Bounds on the pair-binding energy of an open chain of 11 sites in the attractive Hubbard model

The 11 sites have one orbital each, and the 10 bonds are 1–2–…–11. The Hamiltonian is H = −t Σ hᵢⱼ + U Σ nᵢ↑nᵢ↓, where hᵢⱼ = Σσ (c†ᵢσ cⱼσ + h.c.) hops along a bond. Here t = 1 and U = −8, so energies are in units of t.

E(N) is the lowest energy of this finite lattice model with N electrons and any spin. We bound Δ = E(10) + E(8) − 2E(9).

Bounds are rounded outwards (lower ones down, upper ones up). Differences and percentages come from the printed numbers.

The one-electron levels are ±1.932, ±1.732, ±1.414, ±1, ±0.518 and 0, so nine free electrons leave an open shell, with one in the orbital at −0.518. Site by site, the frontier orbital is (0.39, 0.20, −0.29, −0.35, 0.11, 0.41, 0.11, −0.35, −0.29, 0.20, 0.39) at −0.518.

energy | N = 8 | N = 9 | N = 10 | second difference
free electrons | −12.156 | −12.674 | −13.192 | 0.000
least interaction energy | −32 | −32 | −40 | −8
best determinant found (upper bounds) | −33.995 | −35.420 | −42.464 | −5.619
Lanczos vector (upper bounds) | −35.076 | −36.794 | −43.369 | −4.857

The Lanczos vectors have spins 0, 1/2 and 0. To prove Δ < 0, a lower bound on E(9) must exceed the mean of its neighbours' upper bounds, −39.2225. For each N we minimize ⟨H⟩ over moments for which ⟨A†B⟩ is a positive semidefinite matrix and ⟨A†(Σnᵢ − N)⟩ = 0, averaging over the symmetry (1↔11, 2↔10, 3↔9, 4↔8, 5↔7), and verify the dual solution in interval arithmetic. For N = 9 every multiplet has a member with total Sᶻ = ½, so that is fixed too. Rung 0 draws A and B from 1, cᵢσ, nᵢ, nᵢ↑nᵢ↓, cᵢ↑cᵢ↓ and the spins Sᵢ, and each later rung adds a family, all together with adjoints, spin-rotated images and i ↔ j.

rung | added | most moments | seconds | E(8) ≥ | E(9) ≥ | E(10) ≥ | Δ ≥ | Δ ≤
0 | – | 393 | 0.3 | −44.157 | −44.674 | −53.192 | −23.761 | 10.903
1 | nᵢ↓cᵢ↑ on the 11 sites | 563 | 0.4 | −35.755 | −38.413 | −44.217 | −6.384 | −1.619
2 | c†ⱼ↓cᵢ↑cᵢ↓ on the 10 bonds | 1096 | 1.5 | −35.651 | −37.979 | −44.087 | −6.150 | −2.487
3 | nᵢcⱼ↑ on the 10 bonds | 1933 | 5.0 | −35.287 | −37.478 | −43.620 | −5.319 | −3.489
4 | c†ᵢσ cⱼσ′ and cᵢσ cⱼσ′ on the 10 bonds | 2710 | 12 | −35.286 | −37.476 | −43.620 | −5.318 | −3.493
5 | c†ₖ↓cᵢ↑cᵢ↓ on the 9 pairs i, k two bonds apart | 3634 | 19 | −35.210 | −37.373 | −43.565 | −5.187 | −3.699

Rung 1 is the first to prove Δ < 0, so no chemical potential makes N = 9 the ground state. Moving one electron between two separate copies that hold 9 each lowers their total energy by 3.699 to 5.187. Rung 3 shows that the determinants' −5.619 is too low. The last brackets on the three energies are 0.134, 0.579 and 0.196 wide, which makes that on Δ 1.488 wide, or 31% of the trial states' |Δ|.

Rung 4 gives these bounds when it is told less about the sector. With only the mean number fixed, it admits an equal mixture of 8 and 10 electrons, so no list of operators could prove Δ < 0.

rung 4 with | E(8) ≥ | E(9) ≥ | E(10) ≥ | Δ ≥ | Δ ≤
no condition on Sᶻ | −35.286 | −39.492 | −43.620 | −5.318 | 0.539
only ⟨Σnᵢ⟩ = N | −35.286 | −39.492 | −43.620 | −5.318 | 0.539

These are some of the last rung's uncertified moments, with the symmetry-averaged trial states' in brackets.

moment | N = 8 | N = 9 | N = 10
⟨n₁⟩ | 0.337 (0.332) | 0.543 (0.472) | 0.688 (0.695)
⟨n₂⟩ | 0.995 (1.138) | 1.000 (1.192) | 1.094 (1.180)
⟨n₃⟩ | 0.684 (0.575) | 0.808 (0.606) | 0.793 (0.646)
⟨n₄⟩ | 0.767 (0.751) | 0.874 (0.970) | 1.058 (1.232)
⟨n₅⟩ | 0.861 (0.938) | 0.852 (0.852) | 0.850 (0.623)
⟨n₆⟩ | 0.712 (0.532) | 0.847 (0.816) | 1.036 (1.248)
Σ⟨nᵢ↑nᵢ↓⟩ | 3.639 (3.656) | 3.699 (3.684) | 4.604 (4.623)

Around other electron numbers, rung 3 gives:

N | E(N) ≥ | E(N) ≤ | Δ ≥ | trial Δ | Δ ≤
5 | −19.984 | −19.669 | – | – | –
6 | −26.671 | −26.527 | 4.211 | 5.039 | 5.327
7 | −28.859 | −28.346 | −5.266 | −4.911 | −3.885
8 | −35.287 | −35.076 | 3.815 | 5.012 | 5.434
9 | −37.478 | −36.794 | −5.319 | −4.857 | −3.489
10 | −43.620 | −43.369 | 3.548 | 5.001 | 5.503
11 | −45.712 | −44.943 | −5.354 | −4.852 | −3.314
12 | −51.620 | −51.369 | 3.548 | 5.001 | 5.503
13 | −53.478 | −52.794 | – | – | –